A waveguide of width 4 with one bulge

x | 0 | 2 | 8 | 11 | 15 | 17 | 19
ceiling | 4 | 3 | 3 | 4 | 4 | 5 | 4
floor | 0 | 1 | 1 | 0 | 0 | −1 | 0

Two hard walls run straight between these heights, and level beyond them. Bound the eigenvalues λₙ of −∇² below the continuum.

Bounds are rounded outwards (lower ones down, upper ones up). Gaps and percentages come from the printed numbers.

The continuum's edge is π²/16 = 0.6168503. A cross-section of width w costs at least V = π²/w², so the lowest level of −f″ + Vf is a lower bound. Trial states f(x) times the local transverse ground state instead see W = V + (π²(a² + ab + b²)/3 + (a − b)²/4)/w², where a and b are the floor's and ceiling's slopes. So every level of −f″ + Wf is an upper bound (Born–Huang).

x | w | a, b | Ww²
0 to 2 | 4 to 2 | 1/2, −1/2 | 13π²/12 + 1/4 = 10.94
2 to 8 | 2 | 0, 0 | π² = 9.870
8 to 11 | 2 to 4 | −1/3, 1/3 | 28π²/27 + 1/9 = 10.35
11 to 15 | 4 | 0, 0 | π² = 9.870
15 to 17 | 4 to 6 | −1/2, 1/2 | 13π²/12 + 1/4 = 10.94
17 to 19 | 6 to 4 | 1/2, −1/2 | 13π²/12 + 1/4 = 10.94

At the energy edge − κ², the solution that decays on the left starts with f′/f = κ. By Sturm, a level lies lower exactly if f has a node or ends with f′/f < −κ. In unit steps, integrate with each step's least V at κ = 0.38, and with its largest W at κ = 0.077. The integration carries unrounded values.

to x | w there | least V | f′/f | largest W | f′/f
1 | 3 | 0.617 | 0.380 | 1.216 | 0.548
2 | 2 | 1.097 | 0.684 | 2.736 | 1.388
3 | 2 | 2.467 | 1.355 | 2.467 | 1.364
4 | 2 | 2.467 | 1.409 | 2.467 | 1.363
5 | 2 | 2.467 | 1.412 | 2.467 | 1.363
6 | 2 | 2.467 | 1.412 | 2.467 | 1.363
7 | 2 | 2.467 | 1.412 | 2.467 | 1.363
8 | 2 | 2.467 | 1.412 | 2.467 | 1.363
9 | 8/3 | 1.388 | 1.013 | 2.587 | 1.403
10 | 10/3 | 0.888 | 0.729 | 1.455 | 0.982
11 | 4 | 0.617 | 0.511 | 0.931 | 0.673
12 | 4 | 0.617 | 0.436 | 0.617 | 0.406
13 | 4 | 0.617 | 0.405 | 0.617 | 0.293
14 | 4 | 0.617 | 0.392 | 0.617 | 0.231
15 | 4 | 0.617 | 0.385 | 0.617 | 0.193
16 | 5 | 0.395 | 0.219 | 0.684 | 0.222
17 | 6 | 0.274 | 0.005 | 0.438 | 0.031
18 | 5 | 0.274 | −0.206 | 0.438 | −0.148
19 | 4 | 0.395 | −0.363 | 0.684 | −0.090

The first ends above −0.38 with no node, so no level is below 0.4724. The second ends below −0.077, so λ₁ ≤ 0.6110. These and finer steps give these levels, where with V only the first is a bound:

step | levels with V | with W
1 | 0.4743 | 0.60986
1/4 | 0.5090 | 0.5658
1/32 | 0.5206 | 0.5528

Cutting off a lead 1.5 widths down with a Robin wall of coefficient κ leaves a tail that costs at least its threshold minus κ². So λₙ is at least the smaller of that and the cut region's n-th level, which finite elements bound by Lehmann–Goerisch. The same functions, with tails that decay at the rate κ, give upper bounds. Binding is the edge minus the upper bound.

n | κ | lower | upper | binding/edge | gap/binding
1 | 0.2745 | 0.541469 | 0.541472 | 12.2% | 0.0040%

Neumann cuts at x = 0 and 19 leave level 2 at or above 0.7999, so exactly one level lies below the edge. Of the binding energy of λ₁, in steps of 1/32, V gives 128%, and W gives 85%.